Lower bounds from spin-reflection positivity for a 12-site piece of the triangular lattice in the attractive Hubbard model

The sites, with one orbital each, lie on a triangular grid:

 1   2       3   4   5
   6   7   8       9  10
            11  12

The 16 nearest-neighbour bonds are 1–2, 3–4–5, 6–7–8, 9–10, 11–12, 1–6, 2–6, 2–7, 3–8, 4–9, 5–9, 5–10, 8–11 and 9–12. The Hamiltonian is H = −t Σ hᵢⱼ + U Σ nᵢ↑nᵢ↓, where hᵢⱼ = Σσ (c†ᵢσ cⱼσ + h.c.) hops along a bond. Here t = 1 and U = −6, so energies are in units of t.

E(N) is the lowest energy of this finite lattice model with N electrons. We certify E(10) and its even neighbours.

Bounds are rounded outwards (lower ones down, upper ones up), unless marked ≈. Differences and percentages come from the printed numbers, and errors marked < are rounded up.

Every multiplet of 10 electrons has a state with five of each spin. Its amplitudes form a 792×792 matrix W, indexed by the up and down occupations a and b. H acts as L(W) = TW + WT + D∘W, where T is the one-body operator for five spinless fermions, ∘ multiplies entries and D(a, b) = −6a·b. So D is minus a Gram matrix.

Replacing a Hermitian W by |W| can't raise that term and changes no other, so some lowest state has W₀ ⪰ 0 (Lieb). If W ≻ 0 and L(W) ⪰ eW, then E(10) tr(W₀W) = tr(W₀L(W)) ≥ e tr(W₀W). This matrix form of Barta's bound needs only 792×792 factorizations for 627,264 amplitudes. The one-electron levels are −2.824, −2.652, −1.638, −1.049, −0.333, 0.213, 0.652, 1, 1.167, 1.456, 1.766 and 2.243. W = 1 has L(W) = 2T − 30, so the lowest five give e ≈ 2×(−8.496) − 30 = −46.992. The best determinant found gives −34.65848 and a converged Lanczos vector −36.37103. Errors below are measured from the latter, as shares of the correlation energy between the two, 1.71255.

The matrix exp(−βT) is a number-projected BCS state, and multiplying its entries by exp(−gD), a Gutzwiller factor, keeps it positive. With tr W² = 1 and δ = 10⁻⁷ added to the diagonal, the largest e and the Rayleigh quotient bracket E(10) (a dash is below −100):

β | g = 0 | g = 0.05 | g = 0.1 | g = 0.2 | g = 0.3
0.15 | [−41.0, −33.8] | [−42.3, −33.1] | [−43.3, −32.4] | [−44.8, −31.4] | [−45.8, −30.8]
0.3 | [−39.5, −35.3] | [−39.0, −34.9] | [−40.5, −34.2] | [−42.9, −32.6] | [−44.6, −31.5]
0.4 | [−56, −35.39] | [−37.7, −35.49] | [−39.1, −34.9] | [−41.9, −33.3] | [−43.9, −32.0]
0.7 | [–, −33.9] | [−54, −35.52] | [−37.9, −35.95] | [−39.7, −34.8] | [−42.3, −33.0]
1.5 | [–, −31.2] | [−84, −34.0] | [−50, −35.58] | [−40.6, −35.78] | [−41.1, −34.1]
3 | [–, −30.2] | [−99, −33.1] | [−61, −34.9] | [−51, −35.67] | [−50, −34.2]

The best lower bound here, at β = 0.4 and g = 0.05, errs by 78%, and the best upper bound, at β = 0.7 and g = 0.1, by 25%. Lanczos vectors grown from W = 1 needn't be positive, so δ is tuned for their lower bounds.

steps | least eigenvalue of W | δ | E(10) ≥ | error | E(10) ≤ | error
4 | −0.01 | 0.03 | −38.91 | 148% | −35.420 | 56%
8 | −0.01 | 0.1 | −40.21 | 224% | −36.160 | 12%
12 | −0.009 | 0.1 | −42.50 | 358% | −36.322 | 2.9%
16 | −0.006 | 0.1 | −42.54 | 360% | −36.359 | 0.70%
24 | −4×10⁻⁴ | 0.003 | −39.85 | 203% | −36.3693 | 0.10%
32 | −3×10⁻⁴ | 0.003 | −40.92 | 266% | −36.37078 | 0.015%
48 | −4×10⁻⁶ | 3×10⁻⁵ | −36.79 | 24% | −36.37103 | <0.0006%

After 130 Lanczos steps, W's eigenvalues begin 0.552, 0.338, 0.255, 0.208 and 0.190, and one of the 792 is below 10⁻⁷. With δ = 10⁻¹⁰ it proves −36.37105 ≤ E(10) ≤ −36.37103, in 5.0 s. Other sectors go the same way.

N | size of W | free electrons | E(N) ≥ | E(N) ≤ | E(N) − E(N − 2)
4 | 66 | −10.952 | −16.3471 | −16.3470 | –
6 | 220 | −14.228 | −23.5357 | −23.5356 | [−7.1887, −7.1885]
8 | 495 | −16.326 | −30.1796 | −30.1794 | [−6.6440, −6.6437]
10 | 792 | −16.992 | −36.3711 | −36.3710 | [−6.1917, −6.1914]
12 | 924 | −16.566 | −42.2166 | −42.2165 | [−5.8456, −5.8454]
14 | 792 | −15.262 | −47.7357 | −47.7356 | [−5.5192, −5.5190]

So at N = 10 the next pair costs 0.3458 to 0.3463 more than the last, against 1.092 for free electrons.